From D towards DQG, one inequality at a time: chlorine monoxide (ClO) at 3.2 Å, (11e, 7o)

The bond is stretched from 1.59 to 3.2 Å. H is the Coulomb Hamiltonian of 11 electrons in the 7 natural orbitals of a ²B₂ CASSCF/cc-pVDZ solution, with 7 inner orbitals (4 a₁, 2 b₁, 1 b₂) kept full. This finite model is defined by its integrals in double precision, and its lower bounds say nothing about the continuum.

Orbitals (C2v labels; main atomic weights):
1 (a₁): mainly s (σ); Cl 3s 62%, O 2s 38%
2 (b₂): Cl 3pπ
3 (b₁): π*; O 2p 58%, Cl 3p 42%
4 (a₁): mainly s (σ); O 2s 62%, Cl 3s 38%
5 (a₁): σ; O 2p 50%, Cl 3p 50%
6 (b₂): O 2pπ
7 (a₁): σ*; Cl 3p 50%, O 2p 50%

The determinant Φ with occupations |2222210⟩ and unpaired spins up lies at −534.0185 hartree. E is H's lowest doublet eigenvalue, in millihartree (mEh) from there, and −E will be called the correlation energy. Starting from the D lower bound, how much does each short violated inequality of type Q or G buy?

Energy bounds are rounded outwards (lower ones down, upper ones up). The gaps and percentages that follow come from the printed numbers.

⟨H⟩ is linear in the one- and two-electron density matrices (the moments), so its minimum under conditions that every state obeys is a lower bound, here certified in interval arithmetic. The minimizing moments are called the optimum. With annihilators a, occupations n = a†a and their total N, ⟨B†B⟩ ≥ 0 for any linear combination B of monomials aa (D), a†a† (Q) or a†a (G). With S_z = S = 1/2, the sum rules are ⟨X(N↑ − 6)⟩ = ⟨X(N↓ − 5)⟩ = ⟨XS₊⟩ = 0 for X = 1 or a†a.

Full CI (36 ²B₂ functions) gives a state Ψ with the leading weights |2222210⟩ 0.441, |2222012⟩ 0.322, |2222111⟩ 0.237 and occupations 2.000, 2.000, 2.000, 2.000, 1.119, 1.000, 0.881. With such a weight, Φ may lie well above the Hartree–Fock determinant, which would make relative gaps look smaller. Ψ proves E ≤ −236.6041 and is numerically exact, so a lower bound's gap to that is its own slack. D gives E ≥ −15506.7, a gap of 6454% of the correlation energy, and DQG gives E ≥ −236.6171 (0.0055%, in 0.3 s). Each step below finds a few monomials that expose a violation in the last optimum, imposes the condition on all their combinations (a small block of its matrix), and minimizes again. Progress is given as a share of the way from D to DQG. Moments are uncertified, and those of the D optimum include the occupations 5.375, 0.002, 0.000, 5.416, 0.112, 0.002, 0.092.

Step 1. The optimum violates G on orbitals 1, 4 [mainly s (σ)]. For B = a†₄↑a₁↑, B†B = n₁↑(1−n₄↑) = n₁↑ − n₁↑n₄↑ has the rounded mean 0.000 in Ψ, but −11.511 in that optimum. Then E ≥ −13971.1, up by 1535.6, and 10% of the way.

Step 2. The optimum violates G on orbitals 1, 4 [mainly s (σ)]. For B = a†₄↓a₁↓, B†B = n₁↓(1−n₄↓) = n₁↓ − n₁↓n₄↓ has the rounded mean 0.000 in Ψ, but −7.215 in that optimum. Then E ≥ −12785.3, up by 1185.8, and 18% of the way.

Step 3. The optimum violates G on orbitals 1 [mainly s (σ)] and 7 [σ*]. For B = a†₁↑a₇↑, B†B = (1−n₁↑)n₇↑ = n₇↑ − n₁↑n₇↑ has the rounded mean 0.000 in Ψ, but −3.795 in that optimum. Then E ≥ −12740.6, up by 44.7, and 18% of the way.

Step 4. The optimum violates G on orbitals 1 [mainly s (σ)] and 6 [O 2pπ]. For B = a†₁↑a₆↑, B†B = (1−n₁↑)n₆↑ = n₆↑ − n₁↑n₆↑ has the rounded mean 0.000 in Ψ, but −3.783 in that optimum. Then E ≥ −12713.5, up by 27.1, and 18% of the way.

Step 5. The optimum violates G on orbitals 1 [mainly s (σ)] and 5 [σ]. For B = a†₁↑a₅↑, B†B = (1−n₁↑)n₅↑ = n₅↑ − n₁↑n₅↑ has the rounded mean 0.000 in Ψ, but −4.475 in that optimum. Then E ≥ −12518.2, up by 195.3, and 20% of the way.

Step 6. The optimum violates G on orbitals 2 [Cl 3pπ] and 4 [mainly s (σ)]. For B = a†₂↑a₄↑, B†B = (1−n₂↑)n₄↑ = n₄↑ − n₂↑n₄↑ has the rounded mean 0.000 in Ψ, but −5.135 in that optimum. Then E ≥ −12348.3, up by 169.9, and 21% of the way.

Step 7. The optimum violates G on orbitals 1, 4 [mainly s (σ)]. Take B₁ = a†₄↑a₁↑ and B₂ = a†₁↓a₄↓.
rounded mean of | Ψ | after step 6
B₁†B₁ = n₁↑(1−n₄↑) = n₁↑ − n₁↑n₄↑ | 0.000 | 0.000
B₂†B₂ = (1−n₁↓)n₄↓ = n₄↓ − n₁↓n₄↓ | 0.000 | −0.451
B₁†B₂ = a†₁↑a₄↑a†₁↓a₄↓ = a†₁↑a†₁↓a₄↓a₄↑ | 0.000 | −3.009
The last column's −0.451 for B₂ is already impossible, and the cross term makes it worse. For B = B₁ + B₂, ⟨B†B⟩ = 0.000 − 0.451 − 2×3.009 = −6.469, against 0.000 in Ψ. Then E ≥ −12083.8, up by 264.5, and 22% of the way.

Step 8. The optimum violates G on orbitals 1, 4 [mainly s (σ)], 5 [σ] and 7 [σ*]. Take B₁ = a†₇↑a₁↓ and B₂ = a†₅↑a₄↓.
rounded mean of | Ψ | after step 7
B₁†B₁ = n₁↓(1−n₇↑) = n₁↓ − n₁↓n₇↑ | 0.480 | −0.360
B₂†B₂ = n₄↓(1−n₅↑) = n₄↓ − n₄↓n₅↑ | 0.361 | −1.036
B₁†B₂ = a†₁↓a₇↑a†₅↑a₄↓ = −a†₁↓a†₅↑a₇↑a₄↓ | 0.000 | 3.022
The last column's −1.036 for B₂ is already impossible, and the cross term makes it worse. For B = B₁ − B₂, ⟨B†B⟩ = −0.360 − 1.036 − 2×3.022 = −7.440, against 0.841 in Ψ. Then E ≥ −11961.6, up by 122.2, and 23% of the way.

Step 9. The optimum violates G on orbitals 1 [mainly s (σ)], 2 [Cl 3pπ], 4 [mainly s (σ)] and 6 [O 2pπ]. Take B₁ = a†₁↑a₆↑ and B₂ = a†₄↑a₂↑.
rounded mean of | Ψ | after step 8
B₁†B₁ = (1−n₁↑)n₆↑ = n₆↑ − n₁↑n₆↑ | 0.000 | 0.000
B₂†B₂ = n₂↑(1−n₄↑) = n₂↑ − n₂↑n₄↑ | 0.000 | −0.676
B₁†B₂ = a†₆↑a₁↑a†₄↑a₂↑ = −a†₄↑a†₆↑a₂↑a₁↑ | 0.000 | −2.405
The last column's −0.676 for B₂ is already impossible, and the cross term makes it worse. For B = B₁ + B₂, ⟨B†B⟩ = 0.000 − 0.676 − 2×2.405 = −5.486, against 0.000 in Ψ. Then E ≥ −11869.0, up by 92.6, and 24% of the way.

Step 10. The optimum violates G on orbitals 1 [mainly s (σ)], 2 [Cl 3pπ], 4 [mainly s (σ)] and 6 [O 2pπ]. Take B₁ = a†₁↓a₂↓ and B₂ = a†₄↑a₆↑.
rounded mean of | Ψ | after step 9
B₁†B₁ = (1−n₁↓)n₂↓ = n₂↓ − n₁↓n₂↓ | 0.000 | −0.354
B₂†B₂ = (1−n₄↑)n₆↑ = n₆↑ − n₄↑n₆↑ | 0.000 | −0.626
B₁†B₂ = a†₂↓a₁↓a†₄↑a₆↑ = a†₂↓a†₄↑a₆↑a₁↓ | 0.000 | 2.386
The last column's −0.626 for B₂ is already impossible, and the cross term makes it worse. For B = B₁ − B₂, ⟨B†B⟩ = −0.354 − 0.626 − 2×2.386 = −5.752, against 0.000 in Ψ. Then E ≥ −11838.2, up by 30.8, and 24% of the way.

Some later steps, taken in the same way:
step | type | the block's lowest eigenvalue | E ≥ | of the way | gap over −E
15 | G | −2.2 | −11422.9 | 27% | 4728%
20 | G | −1.7 | −10648.5 | 32% | 4401%
30 | G | −1.5 | −9272.7 | 41% | 3819%
40 | G | −1.6 | −8139.3 | 48% | 3340%

At step 10, withdrawing the block of step 1, 2, 3, 4, 5, 6, 7, 8, 9 or 10 would cost under 0.1, under 0.1, 199.0, under 0.1, 210.1, under 0.1, 301.7, 142.5, 57.8 or 30.8 mEh. After step 40, the whole matrices still have an eigenvalue of −2.0 in Q and −8.4 in G.